Bazley's projection for a perturbed oscillator on the line

(a) A particle on the line has H = −d²/dx² + V with V = V₀ + P, V₀ = x² and P = 4/(x⁴ + 2) (ħ²/2m = 1). E₀ is its lowest energy. Bound E₀ from below using only matrix elements of 1/P.
(b) E₀ is its lowest energy among odd states. The rest is as in (a).

Bounds are rounded outwards (lower ones down, upper ones up). Gaps and percentages come from the rounded numbers as printed.

(a) The ground state has no node, so work among even states. By symmetry all formulas are written for x > 0.

With V₀ alone the levels are eₙ = 4n + 1, so E₀ ≥ 1. As P > 0, Cauchy–Schwarz gives P ≥ Σ|φᵢ⟩(M⁻¹)ᵢⱼ⟨φⱼ| over the first few eigenfunctions, with Mᵢⱼ = (φᵢ, φⱼ/P). This leaves all other levels unmoved. Here 1/P = x⁴/4 + 1/2. In units of ‖φ₀‖², integrals are averages over e^(−x²), with ⟨xⁿ⁺²⟩/⟨xⁿ⟩ = (n + 1)/2.

Start with φ₀ = e^(−x²/2):
  M₀₀ = ⟨1/2 + x⁴/4⟩ = 1/2 + 3/16 = 11/16
The lowest level moves to 1 + 16/11 = 27/11, which is under e₁ = 5 and so bounds E₀.

Add φ₁ = (1 − 2x²)e^(−x²/2), of energy 5 and squared norm 2:
  M₀₁ = ⟨1/2 − x² + x⁴/4 − x⁶/2⟩ = 1/2 − 1/2 + 3/16 − 15/16 = −3/4
  M₁₁ = ⟨1/2 − 2x² + 9x⁴/4 − x⁶ + x⁸⟩ = 1/2 − 1 + 27/16 − 15/8 + 105/16 = 47/8
On this span the operator is diag(e) + M⁻¹diag(‖φ‖²) = [[1197/445, 192/445], [96/445, 2401/445]]. Its characteristic equation 445E² − 3598E + 6417 = 0 has no root below 2.655, which is under e₂ = 9 and so bounds E₀.

Upper bound. Take ψ = (2 + 2x² + x⁴ + x⁶)φ with φ = e^(−3x²/2), where the prefactor cancels the denominator of P. Averaging over the normalized φ², ⟨xⁿ⁺²⟩/⟨xⁿ⟩ = (n + 1)/6, so ⟨x²⟩ = 1/6, ⟨x⁴⟩ = 1/12, ⟨x⁶⟩ = 5/72, ⟨x⁸⟩ = 35/432, ⟨x¹⁰⟩ = 35/288, ⟨x¹²⟩ = 385/1728 and ⟨x¹⁴⟩ = 5005/10368. Then
  norm = ⟨x¹² + 2x¹⁰ + 5x⁸ + 8x⁶ + 8x⁴ + 8x² + 4⟩ = 385/1728 + 35/144 + 175/432 + 5/9 + 2/3 + 4/3 + 4 = 12833/1728
  kinetic = ⟨9x¹⁴ − 18x¹² + 21x¹⁰ − 8x⁶ + 8x⁴ + 4x²⟩ = 5005/1152 − 385/96 + 245/96 − 5/9 + 2/3 + 2/3 = 469/128
  potential = ⟨x¹⁴ + 2x¹² + 5x¹⁰ + 12x⁸ + 16x⁶ + 20x⁴ + 20x² + 8⟩ = 5005/10368 + 385/864 + 175/288 + 35/36 + 10/9 + 5/3 + 10/3 + 8 = 172309/10368
and E₀ ≤ (469/128 + 172309/10368)/(12833/1728) < 2.732.

So 2.655 ≤ E₀ ≤ 2.732, a gap of 4.6% of the shift that P causes (1.68). Numerically (uncertified) E₀ ≈ 2.6752. On the same scale the lower bounds 1.000, 2.454 and 2.655 miss it by 100%, 13% and 1.2%, and the upper by 3.4%.

(b) Writing ψ = xf(|x|) makes f a radial function in 3 dimensions, with ∇²f = f″ + 2f′/x and weight x². Below, x stands for |x|.

With V₀ alone the levels are eₙ = 4n + 3, so E₀ ≥ 3. Here 1/P = x⁴/4 + 1/2. In units of ‖φ₀‖², integrals are averages over e^(−x²), with ⟨xⁿ⁺²⟩/⟨xⁿ⟩ = (n + 3)/2.

Start with φ₀ = e^(−x²/2):
  M₀₀ = ⟨1/2 + x⁴/4⟩ = 1/2 + 15/16 = 23/16
The lowest level moves to 3 + 16/23 = 85/23, which is under e₁ = 7 and so bounds E₀.

Add φ₁ = (1 − 2x²/3)e^(−x²/2), of energy 7 and squared norm 2/3:
  M₀₁ = ⟨1/2 − x²/3 + x⁴/4 − x⁶/6⟩ = 1/2 − 1/2 + 15/16 − 35/16 = −5/4
  M₁₁ = ⟨1/2 − 2x²/3 + 17x⁴/36 − x⁶/3 + x⁸/9⟩ = 1/2 − 1 + 85/48 − 35/8 + 105/16 = 83/24
On this span the operator is diag(e) + M⁻¹diag(‖φ‖²) = [[5255/1309, 320/1309], [480/1309, 9531/1309]]. Its characteristic equation 1309E² − 14786E + 38145 = 0 has no root below 3.987, which is under e₂ = 11 and so bounds E₀.

Upper bound. Take f = (2 + x⁴)φ with φ = e^(−x²), where the prefactor cancels the denominator of P. Averaging over the normalized φ², ⟨xⁿ⁺²⟩/⟨xⁿ⟩ = (n + 3)/4, so ⟨x²⟩ = 3/4, ⟨x⁴⟩ = 15/16, ⟨x⁶⟩ = 105/64, ⟨x⁸⟩ = 945/256 and ⟨x¹⁰⟩ = 10395/1024. Then
  norm = ⟨x⁸ + 4x⁴ + 4⟩ = 945/256 + 15/4 + 4 = 2929/256
  kinetic = ⟨4x¹⁰ − 16x⁸ + 32x⁶ − 32x⁴ + 16x²⟩ = 10395/256 − 945/16 + 105/2 − 30 + 12 = 4107/256
  potential = ⟨x¹⁰ + 4x⁶ + 4x⁴ + 4x² + 8⟩ = 10395/1024 + 105/16 + 15/4 + 3 + 8 = 32219/1024
and E₀ ≤ (4107/256 + 32219/1024)/(2929/256) = 48647/11716 < 4.153.

So 3.987 ≤ E₀ ≤ 4.153, a gap of 16% of the shift that P causes (1.07). Numerically (uncertified) E₀ ≈ 4.0716. On the same scale the lower bounds 3.000, 3.695 and 3.987 miss it by 100%, 35% and 7.9%, and the upper by 7.6%.